Magnetization curves of an Ising model on the tetragonal lattice of chains, with J₁, J₂, J₃, J₃′ and J₅

The infinite tetragonal lattice of chains consists of the integer points (x, y, z), with metric R² = 3x² + 3y² + z². Each site has a spin σ = ±1, and H = Σ J σᵢσⱼ, counting each pair once, with couplings labelled by symmetry class.

class | R² | example | pairs per site
1 | 1 | (0,0,0) to (0,0,1) | 1
2 | 3 | (0,0,0) to (1,0,0) | 2
3 | 4 | (0,0,0) to (1,0,1), Δz = ±1 | 4
3′ | 4 | (0,0,0) to (0,0,2), Δz = ±2 | 1
5 | 7 | (0,0,0) to (1,0,2), Δz = ±2 | 4

Bound the least energy per site E₀ at each magnetization M from 0 to 1, for (J₁, J₂, J₃, J₃′, J₅) = (3, 1, 1, 1, 1), (12, 6, 7, 4, 8), (6, 3, 1, 1, 2), (8, 1, 1, 2, 1) and (12, 9, 3, 10, 10).

With spatial averages M = ⟨σ⟩ and C = ⟨σᵢσⱼ⟩, the energy per site is E = J₁C₁ + 2J₂C₂ + 4J₃C₃ + J₃′C₃′ + 4J₅C₅. An inequality that holds in every state of a small cluster can be averaged over all the cluster's symmetry images. That makes it a linear constraint on these moments in any configuration, periodic or not. Below, a, b, c, … are the values on a cluster's sites, in order, and brackets give the classes of their pairs. Coexisting domains of two structures attain the chord between their points (M, E). Kanamori's method proves a chord to be E₀ by writing E minus the chord as a sum of nonnegative terms.

For (3, 1, 1, 1, 1), E = 3C₁ + 2C₂ + 4C₃ + C₃′ + 4C₅. A search of periodic cells suggests these structures, with moments (M, C₁, C₂, C₃, C₃′, C₅):
I: σ = −1 only where x + y ≡ 0 mod 2 (2-site cell); (0, 1, −1, −1, 1, −1); E = −6
II: σ = −1 only where z ≡ 0 mod 3 (3-site cell); (1/3, −1/3, 1, −1/3, −1/3, −1/3); E = −2
III: σ = −1 only at (0,0,0), with periods (0,0,2), (1,1,0), (1,−1,0) (4-site cell); (1/2, 0, 0, 0, 1, 0); E = 1
IV: σ = −1 only where 3x + 3y + z ≡ 0 mod 6 (6-site cell); (2/3, 1/3, 1/3, 1/3, 1/3, 1/3); E = 14/3
V: σ = +1 everywhere; (1, 1, 1, 1, 1, 1); E = 14

On the pair a (0,0,0), b (1,0,2) [in class 5], L₁ = ⟨(1−a)(1−b)⟩ = 1 − 2M + C₅ ≥ 0.
On the 4-site cluster a (0,0,0), b (1,0,0), c (0,0,1), d (1,0,2) [ac in class 1; ab in 2; bc, cd in 3; bd in 3′; ad in 5], ⟨(a+b+c+d−1)²⟩ = 5 − 8M + 2C₁ + 2C₂ + 4C₃ + 2C₃′ + 2C₅ ≥ 1, as the sum is odd, so L₂ = 2 − 4M + C₁ + C₂ + 2C₃ + C₃′ + C₅ ≥ 0.
On the parallelogram a (0,0,−1), b (0,0,0), c (1,0,0), d (1,0,1) [ab, cd in 1; bc in 2; ac, bd in 3; ad in 5], ⟨(a+b+c+d−1)²⟩ = 5 − 8M + 4C₁ + 2C₂ + 4C₃ + 2C₅ ≥ 1, so L₃ = 2 − 4M + 2C₁ + C₂ + 2C₃ + C₅ ≥ 0.
Chord I–II is exact, as E − (12M − 6) = 2L₁ + L₂ + L₃ ≥ 0.
On (0,0,0), (1,0,1) [in class 3], L₄ = ⟨(1−a)(1−b)⟩ = 1 − 2M + C₃ ≥ 0.
On a (0,0,0), b (1,0,0), c (0,0,1), d (1,0,1), e (0,0,2), f (1,0,2) [ac, bd, ce, df in 1; ab, cd, ef in 2; ad, bc, cf, de in 3; ae, bf in 3′; af, be in 5], ⟨(a+b+c+d+e+f−3)²⟩ = 15 − 36M + 8C₁ + 6C₂ + 8C₃ + 4C₃′ + 4C₅ ≥ 1, so L₅ = 7 − 18M + 4C₁ + 3C₂ + 4C₃ + 2C₃′ + 2C₅ ≥ 0.
Chord II–III is exact, as E − (18M − 8) = (5/2)L₁ + (1/2)L₃ + L₄ + (1/2)L₅ ≥ 0.
On (0,0,0), (1,0,0) [in class 2], L₆ = ⟨(1−a)(1−b)⟩ = 1 − 2M + C₂ ≥ 0.
On (0,0,0), (0,0,1) [in class 1], L₇ = ⟨(1−a)(1−b)⟩ = 1 − 2M + C₁ ≥ 0.
Chord III–IV is exact, as E − (22M − 10) = 3L₁ + 2L₄ + (1/2)L₅ + (1/2)L₆ + L₇ ≥ 0.
On (0,0,0), (0,0,2) [in class 3′], L₈ = ⟨(1−a)(1−b)⟩ = 1 − 2M + C₃′ ≥ 0.
Chord IV–V is exact, as E − (28M − 14) = 4L₁ + 4L₄ + 2L₆ + 3L₇ + L₈ ≥ 0.

So in a field, with energy E − hM, M = 0 for 0 < h < 12, M = 1/3 for 12 < h < 18, M = 1/2 for 18 < h < 22, M = 2/3 for 22 < h < 28 and M = 1 for h > 28. A linear program at fixed M also bounds E₀, starting from the range that the one-site moment leaves each term alone (Fréchet's inequalities). The table gives its bound at the M of I, II, III and IV as larger clusters are admitted, and the worst gap there, relative to the 6 by which I beats a random arrangement with the same M, which has E = 0.

M | 0 | 1/3 | 1/2 | 2/3 | gap
each term alone (Fréchet) | −14 | −14/3 | 0 | 14/3 | 133%
plus L on ≤ 4 sites | −6 | −2 | 0 | 14/3 | 17%
plus L on ≤ 6 sites | −6 | −2 | 1 | 14/3 | 0

For (12, 6, 7, 4, 8), E = 12C₁ + 12C₂ + 28C₃ + 4C₃′ + 32C₅. The candidates are:
I: M = 0, E = −56
VI: σ = −1 only where 3x + 3y + 2z ≡ 0, 2 mod 6 (6-site cell); (1/3, 1/3, −1/3, −1/3, 1/3, −1/3); E = −56/3
III: M = 1/2, E = 4
IV: M = 2/3, E = 88/3
V: M = 1, E = 88

Chord I–VI is exact, as E − (112M − 56) = 24L₁ + 4L₂ + 4L₃ + 12L₄ + 4L₆ ≥ 0.
Chord VI–III is exact, as E − (136M − 64) = 26L₁ + 2L₃ + 16L₄ + 2L₅ + 4L₆ ≥ 0.
Chord III–IV is exact, as E − (152M − 72) = 28L₁ + 20L₄ + 2L₅ + 6L₆ + 4L₇ ≥ 0.
Chord IV–V is exact, as E − (176M − 88) = 32L₁ + 28L₄ + 12L₆ + 12L₇ + 4L₈ ≥ 0.
So M = 0 for 0 < h < 112, M = 1/3 for 112 < h < 136, M = 1/2 for 136 < h < 152, M = 2/3 for 152 < h < 176 and M = 1 for h > 176. At M = 0 the linear program's bound, with Fréchet's inequalities always kept, drops from −56 to −64 without L₂. No other single L matters there.

For (6, 3, 1, 1, 2), E = 6C₁ + 6C₂ + 4C₃ + C₃′ + 8C₅. The candidates are:
VII: σ = −1 only where x + y + z ≡ 0 mod 2 (2-site cell); (0, −1, −1, 1, 1, −1); E = −15
VIII: σ = −1 only where 3x + 3y + z ≡ 0, 2 mod 6 (6-site cell); (1/3, −1/3, −1/3, 1/3, 1/3, −1/3); E = −5
III: M = 1/2, E = 1
IV: M = 2/3, E = 25/3
V: M = 1, E = 25

On the rectangle a (0,0,0), b (1,0,0), c (0,0,2), d (1,0,2) [ab, cd in 2; ac, bd in 3′; ad, bc in 5], ⟨(a+b+c+d−1)²⟩ = 5 − 8M + 4C₂ + 4C₃′ + 4C₅ ≥ 1, so L₉ = 1 − 2M + C₂ + C₃′ + C₅ ≥ 0.
Chord VII–VIII is exact, as E − (30M − 15) = 5L₁ + 2L₃ + 3L₆ + 2L₇ + L₉ ≥ 0.
Chord VIII–III is exact, as E − (36M − 17) = 6L₁ + L₃ + (1/2)L₅ + (7/2)L₆ + 2L₇ ≥ 0.
Chord III–IV is exact, as E − (44M − 21) = 7L₁ + 2L₄ + (1/2)L₅ + (9/2)L₆ + 4L₇ ≥ 0.
Chord IV–V is exact, as E − (50M − 25) = 8L₁ + 4L₄ + 6L₆ + 6L₇ + L₈ ≥ 0.
So M = 0 for 0 < h < 30, M = 1/3 for 30 < h < 36, M = 1/2 for 36 < h < 44, M = 2/3 for 44 < h < 50 and M = 1 for h > 50. At M = 0 the linear program's bound drops from −15 to −19 without L₃ and −17 without L₉. No other single L matters there.

For (8, 1, 1, 2, 1), E = 8C₁ + 2C₂ + 4C₃ + 2C₃′ + 4C₅. The candidates are:
VII: M = 0, E = −8
II: M = 1/3, E = −4
IV: M = 2/3, E = 20/3
V: M = 1, E = 20

On (0,0,0), (0,0,1), (0,0,2) [ab, bc in 1; ac in 3′], (a+b+c)² ≥ 1 gives L₁₀ = 1 + 2C₁ + C₃′ ≥ 0.
Chord VII–II is exact, as E − (12M − 8) = 2L₁ + 2L₃ + 2L₁₀ ≥ 0.
Chord II–IV is exact, as E − (32M − 44/3) = (8/3)L₁ + (4/3)L₄ + (2/3)L₅ + (16/3)L₇ + (2/3)L₈ ≥ 0.
Chord IV–V is exact, as E − (40M − 20) = 4L₁ + 4L₄ + 2L₆ + 8L₇ + 2L₈ ≥ 0.
So M = 0 for 0 < h < 12, M = 1/3 for 12 < h < 32, M = 2/3 for 32 < h < 40 and M = 1 for h > 40. At M = 0 the linear program's bound drops from −8 to −12 without L₃ and −12 without L₁₀. No other single L matters there.

For (12, 9, 3, 10, 10), E = 12C₁ + 18C₂ + 12C₃ + 10C₃′ + 40C₅. The candidates are:
VII: M = 0, E = −48
VIII: M = 1/3, E = −16
IX: σ = −1 only where x + y − z ≡ 0 mod 4 (4-site cell); (1/2, 0, 0, 1/2, 0, 0); E = 6
IV: M = 2/3, E = 92/3
V: M = 1, E = 92

Chord VII–VIII is exact, as E − (96M − 48) = 24L₁ + 6L₃ + 2L₆ + 10L₉ ≥ 0.
Chord VIII–IX is exact, as E − (132M − 60) = 30L₁ + 3L₅ + 5L₆ + 4L₉ ≥ 0.
Chord IX–IV is exact, as E − (148M − 68) = 34L₁ + 3L₅ + 9L₆ + 4L₈ ≥ 0.
Chord IV–V is exact, as E − (184M − 92) = 40L₁ + 12L₄ + 18L₆ + 12L₇ + 10L₈ ≥ 0.
So M = 0 for 0 < h < 96, M = 1/3 for 96 < h < 132, M = 1/2 for 132 < h < 148, M = 2/3 for 148 < h < 184 and M = 1 for h > 184. At M = 0 the linear program's bound drops from −48 to −60 without L₃ and −62 without L₉. No other single L matters there.

The searches whose results were kept took 0.02 s, with candidate clusters and inequalities already listed.